From DQ towards DQG, one inequality at a time: the trimethine cyanine cation (C₃H₇N₂⁺), (8e, 8o)

The model geometry is planar C2v, with these bond lengths in Å: C1–N1, C3–N2 1.31; C1–C2, C2–C3 1.38; N1–H1, N2–H6 1.01; N1–H2, N2–H7 1.01; C1–H3, C3–H5 1.08; C2–H4 1.08. Angles: C3–C2–C1 122°, N1–C1–C2 124°, H3–C1–C2 119°, H1–N1–C1 121°, H2–N1–C1 122°. Dihedrals: C3–C2–C1–N1 180°, H1–N1–C1–C2 0°. H is the Coulomb Hamiltonian of 8 electrons in the 8 natural orbitals of a ¹A₁ CASSCF/def2-SVP solution, with 15 inner orbitals (8 a₁, 1 b₁, 6 b₂) kept full. This finite model is defined by its integrals in double precision, and its lower bounds say nothing about the continuum.

Orbitals (C2v labels; main atomic weights):
1 (a₂): π(C–N); N 2p 74%, C1/C3 2p 26%
2 (a₁): σ(C1–H3, C3–H5); H3/H5 1s 43%, C1/C3 2p 43%
3 (b₂): σ(C1–H3, C3–H5); C1/C3 2p 42%, H3/H5 1s 41%
4 (b₁): π(C–C); C2 2p 59%, C1/C3 2p 39%
5 (a₂): π*(C–N); C1/C3 2p 73%, N 2p 25%
6 (b₁): π*(C–C); C1/C3 2p 50%, C2 2p 40%
7 (a₁): σ*(C1–H3, C3–H5); H3/H5 1s 53%, C1/C3 2p 24%
8 (b₂): σ*(C1–H3, C3–H5); H3/H5 1s 56%, C1/C3 2p 24%

The determinant Φ with occupations |22220000⟩ lies at −226.2036 hartree. E is H's lowest singlet eigenvalue, in millihartree (mEh) from there, and −E will be called the correlation energy. Starting from the DQ lower bound, how much does each short violated inequality of type G buy?

Energy bounds are rounded outwards (lower ones down, upper ones up). The gaps and percentages that follow come from the printed numbers.

⟨H⟩ is linear in the one- and two-electron density matrices (the moments), so its minimum under conditions that every state obeys is a lower bound, here certified in interval arithmetic. The minimizing moments are called the optimum. With annihilators a, occupations n = a†a and their total N, ⟨B†B⟩ ≥ 0 for any linear combination B of monomials aa (D), a†a† (Q) or a†a (G). The moments are spin-invariant, and obey the sum rules ⟨X(N − 8)⟩ = ⟨XS_z⟩ = 0 for X = 1 or a†a.

Full CI (468 ¹A₁ functions) gives a state Ψ with the leading weights |22220000⟩ 0.955, |22200200⟩ 0.0097, |21120011⟩ 0.0076, |22202000⟩ 0.0069, |02222000⟩ 0.0043, |12211100⟩ 0.0033 and occupations 1.986, 1.982, 1.980, 1.959, 0.031, 0.025, 0.019, 0.018. Ψ proves E ≤ −62.43 and is numerically exact, so a lower bound's gap to that is its own slack. DQ gives E ≥ −347.3, a gap of 456% of the correlation energy, and DQG gives E ≥ −69.20 (11%, in 0.09 s). Each step below finds a few monomials that expose a violation in the last optimum, imposes the condition on all their combinations (a small block of its matrix), and minimizes again. Progress is given as a share of the way from DQ to DQG. Moments are uncertified, and those of the DQ optimum include the occupations 1.000, 1.000, 1.000, 1.000, 1.000, 1.000, 1.000, 1.000.

Step 1. The optimum violates G on orbitals 1 [π(C–N)] and 4 [π(C–C)]. For B = a†₁↑a₄↓, B†B = (1−n₁↑)n₄↓ = n₄↓ − n₁↑n₄↓ has the mean 0.005 in Ψ, but −0.652 in that optimum. Then E ≥ −331.5, up by 15.8, and 5.7% of the way.

Step 2. The optimum violates G on orbitals 2, 3 [σ(C1–H3, C3–H5)], 5 [π*(C–N)] and 6 [π*(C–C)]. Take B₁ = a†₂↑a₆↑ and B₂ = a†₃↓a₅↓.
rounded mean of | Ψ | after step 1
B₁†B₁ = (1−n₂↑)n₆↑ = n₆↑ − n₂↑n₆↑ | 0.000 | −0.018
B₂†B₂ = (1−n₃↓)n₅↓ = n₅↓ − n₃↓n₅↓ | 0.001 | −0.227
B₁†B₂ = a†₆↑a₂↑a†₃↓a₅↓ = −a†₃↓a†₆↑a₅↓a₂↑ | 0.000 | 0.749
The last column's −0.227 for B₂ is already impossible, and the cross term makes it worse. For B = B₁ − B₂, ⟨B†B⟩ = −0.018 − 0.227 − 2×0.749 = −1.743, against 0.001 in Ψ. Then E ≥ −328.0, up by 3.5, and 6.9% of the way.

Step 3. The optimum violates G on orbitals 1 [π(C–N)], 2, 3 [σ(C1–H3, C3–H5)] and 4 [π(C–C)]. Take B₁ = a†₃↓a₂↓ and B₂ = a†₁↑a₄↑.
rounded mean of | Ψ | after step 2
B₁†B₁ = n₂↓(1−n₃↓) = n₂↓ − n₂↓n₃↓ | 0.010 | 0.117
B₂†B₂ = (1−n₁↑)n₄↑ = n₄↑ − n₁↑n₄↑ | 0.006 | −0.151
B₁†B₂ = a†₂↓a₃↓a†₁↑a₄↑ = −a†₁↑a†₂↓a₄↑a₃↓ | 0.000 | −0.873
The last column's −0.151 for B₂ is already impossible, and the cross term makes it worse. For B = B₁ + B₂, ⟨B†B⟩ = 0.117 − 0.151 − 2×0.873 = −1.780, against 0.016 in Ψ. Then E ≥ −319.9, up by 8.1, and 9.9% of the way.

Step 4. The optimum violates G on orbitals 1 [π(C–N)], 4 [π(C–C)] and 6 [π*(C–C)]. Take B₁ = a†₁↑a₄↑ and B₂ = a†₁↑a₆↑.
rounded mean of | Ψ | after step 3
B₁†B₁ = (1−n₁↑)n₄↑ = n₄↑ − n₁↑n₄↑ | 0.006 | 0.026
B₂†B₂ = (1−n₁↑)n₆↑ = n₆↑ − n₁↑n₆↑ | 0.002 | −0.199
B₁†B₂ = (1 − n₁↑)a†₄↑a₆↑ | 0.000 | 0.576
The last column's −0.199 for B₂ is already impossible, and the cross term makes it worse. For B = B₁ − B₂, ⟨B†B⟩ = 0.026 − 0.199 − 2×0.576 = −1.325, against 0.008 in Ψ. Then E ≥ −304.3, up by 15.6, and 15% of the way.

Step 5. The optimum violates G on orbitals 1 [π(C–N)], 2 [σ(C1–H3, C3–H5)] and 7 [σ*(C1–H3, C3–H5)]. Take B₁ = a†₁↑a₂↓ and B₂ = a†₁↑a₇↓.
rounded mean of | Ψ | after step 4
B₁†B₁ = (1−n₁↑)n₂↓ = n₂↓ − n₁↑n₂↓ | 0.007 | 0.104
B₂†B₂ = (1−n₁↑)n₇↓ = n₇↓ − n₁↑n₇↓ | 0.000 | −0.052
B₁†B₂ = (1 − n₁↑)a†₂↓a₇↓ | 0.000 | −0.444
The last column's −0.052 for B₂ is already impossible, and the cross term makes it worse. For B = B₁ + B₂, ⟨B†B⟩ = 0.104 − 0.052 − 2×0.444 = −0.836, against 0.007 in Ψ. Then E ≥ −302.2, up by 2.1, and 16% of the way.

Step 6. The optimum violates G on orbitals 1 [π(C–N)], 4 [π(C–C)] and 6 [π*(C–C)]. Take B₁ = a†₁↑a₆↓ and B₂ = a†₁↑a₄↓.
rounded mean of | Ψ | after step 5
B₁†B₁ = (1−n₁↑)n₆↓ = n₆↓ − n₁↑n₆↓ | 0.001 | 0.111
B₂†B₂ = (1−n₁↑)n₄↓ = n₄↓ − n₁↑n₄↓ | 0.005 | 0.000
B₁†B₂ = (1 − n₁↑)a†₆↓a₄↓ | 0.000 | 0.433
In the last column B₂ has a mean square of about zero, which by Cauchy–Schwarz leaves no room for such a cross term. For B = B₁ − B₂, ⟨B†B⟩ = 0.111 + 0.000 − 2×0.433 = −0.755, against 0.006 in Ψ. Then E ≥ −292.8, up by 9.4, and 20% of the way.

Step 7. The optimum violates G on orbitals 5 [π*(C–N)], 6 [π*(C–C)] and 7, 8 [σ*(C1–H3, C3–H5)]. Take B₁ = a†₆↑a₈↓ and B₂ = a†₅↑a₇↓.
rounded mean of | Ψ | after step 6
B₁†B₁ = (1−n₆↑)n₈↓ = n₈↓ − n₆↑n₈↓ | 0.009 | 0.014
B₂†B₂ = (1−n₅↑)n₇↓ = n₇↓ − n₅↑n₇↓ | 0.008 | −0.105
B₁†B₂ = a†₈↓a₆↑a†₅↑a₇↓ = −a†₅↑a†₈↓a₇↓a₆↑ | 0.000 | −0.383
The last column's −0.105 for B₂ is already impossible, and the cross term makes it worse. For B = B₁ + B₂, ⟨B†B⟩ = 0.014 − 0.105 − 2×0.383 = −0.857, against 0.017 in Ψ. Then E ≥ −288.7, up by 4.1, and 21% of the way.

Step 8. The optimum violates G on orbitals 2, 3 [σ(C1–H3, C3–H5)], 5 [π*(C–N)] and 6 [π*(C–C)]. Take B₁ = a†₃↑a₅↓ and B₂ = a†₂↑a₆↓.
rounded mean of | Ψ | after step 7
B₁†B₁ = (1−n₃↑)n₅↓ = n₅↓ − n₃↑n₅↓ | 0.001 | −0.006
B₂†B₂ = (1−n₂↑)n₆↓ = n₆↓ − n₂↑n₆↓ | 0.000 | −0.120
B₁†B₂ = a†₅↓a₃↑a†₂↑a₆↓ = −a†₂↑a†₅↓a₆↓a₃↑ | 0.000 | −0.627
The last column's −0.120 for B₂ is already impossible, and the cross term makes it worse. For B = B₁ + B₂, ⟨B†B⟩ = −0.006 − 0.120 − 2×0.627 = −1.380, against 0.001 in Ψ. Then E ≥ −282.6, up by 6.1, and 23% of the way.

Step 9. The optimum violates G on orbitals 3 [σ(C1–H3, C3–H5)] and 5 [π*(C–N)]. Take B₁ = a†₅↓a₃↓ and B₂ = a†₃↑a₅↑.
rounded mean of | Ψ | after step 8
B₁†B₁ = n₃↓(1−n₅↓) = n₃↓ − n₃↓n₅↓ | 0.975 | 0.003
B₂†B₂ = (1−n₃↑)n₅↑ = n₅↑ − n₃↑n₅↑ | 0.001 | 0.003
B₁†B₂ = a†₃↓a₅↓a†₃↑a₅↑ = a†₃↑a†₃↓a₅↓a₅↑ | −0.013 | −0.567
In the last column the cross term's size exceeds the Cauchy–Schwarz limit √(0.003×0.003) = 0.003. For B = B₁ + B₂, ⟨B†B⟩ = 0.003 + 0.003 − 2×0.567 = −1.128, against 0.950 in Ψ. Then E ≥ −278.2, up by 4.4, and 25% of the way.

Step 10. The optimum violates G on orbitals 1 [π(C–N)], 3 [σ(C1–H3, C3–H5)] and 8 [σ*(C1–H3, C3–H5)]. Take B₁ = a†₁↑a₈↓ and B₂ = a†₁↑a₃↓.
rounded mean of | Ψ | after step 9
B₁†B₁ = (1−n₁↑)n₈↓ = n₈↓ − n₁↑n₈↓ | 0.000 | 0.061
B₂†B₂ = (1−n₁↑)n₃↓ = n₃↓ − n₁↑n₃↓ | 0.007 | 0.027
B₁†B₂ = (1 − n₁↑)a†₈↓a₃↓ | 0.000 | −0.447
In the last column the cross term's size exceeds the Cauchy–Schwarz limit √(0.061×0.027) = 0.041. For B = B₁ + B₂, ⟨B†B⟩ = 0.061 + 0.027 − 2×0.447 = −0.806, against 0.007 in Ψ. Then E ≥ −263.3, up by 14.9, and 30% of the way.

Some later steps, taken in the same way:
step | type | the block's lowest eigenvalue | E ≥ | of the way | gap over −E
15 | G | −0.16 | −250.3 | 35% | 301%
20 | G | −0.23 | −236.2 | 40% | 278%
30 | G | −0.078 | −222.7 | 45% | 257%
40 | G | −0.035 | −215.3 | 47% | 245%

At step 10, withdrawing the block of step 1, 2, 3, 4, 5, 6, 7, 8, 9 or 10 would cost under 0.1, under 0.1, 0.2, 10.3, 16.8, 26.5, 9.3, 8.7, 0.7 or 14.9 mEh. After step 40, the whole matrix still has an eigenvalue of −1.1 in G.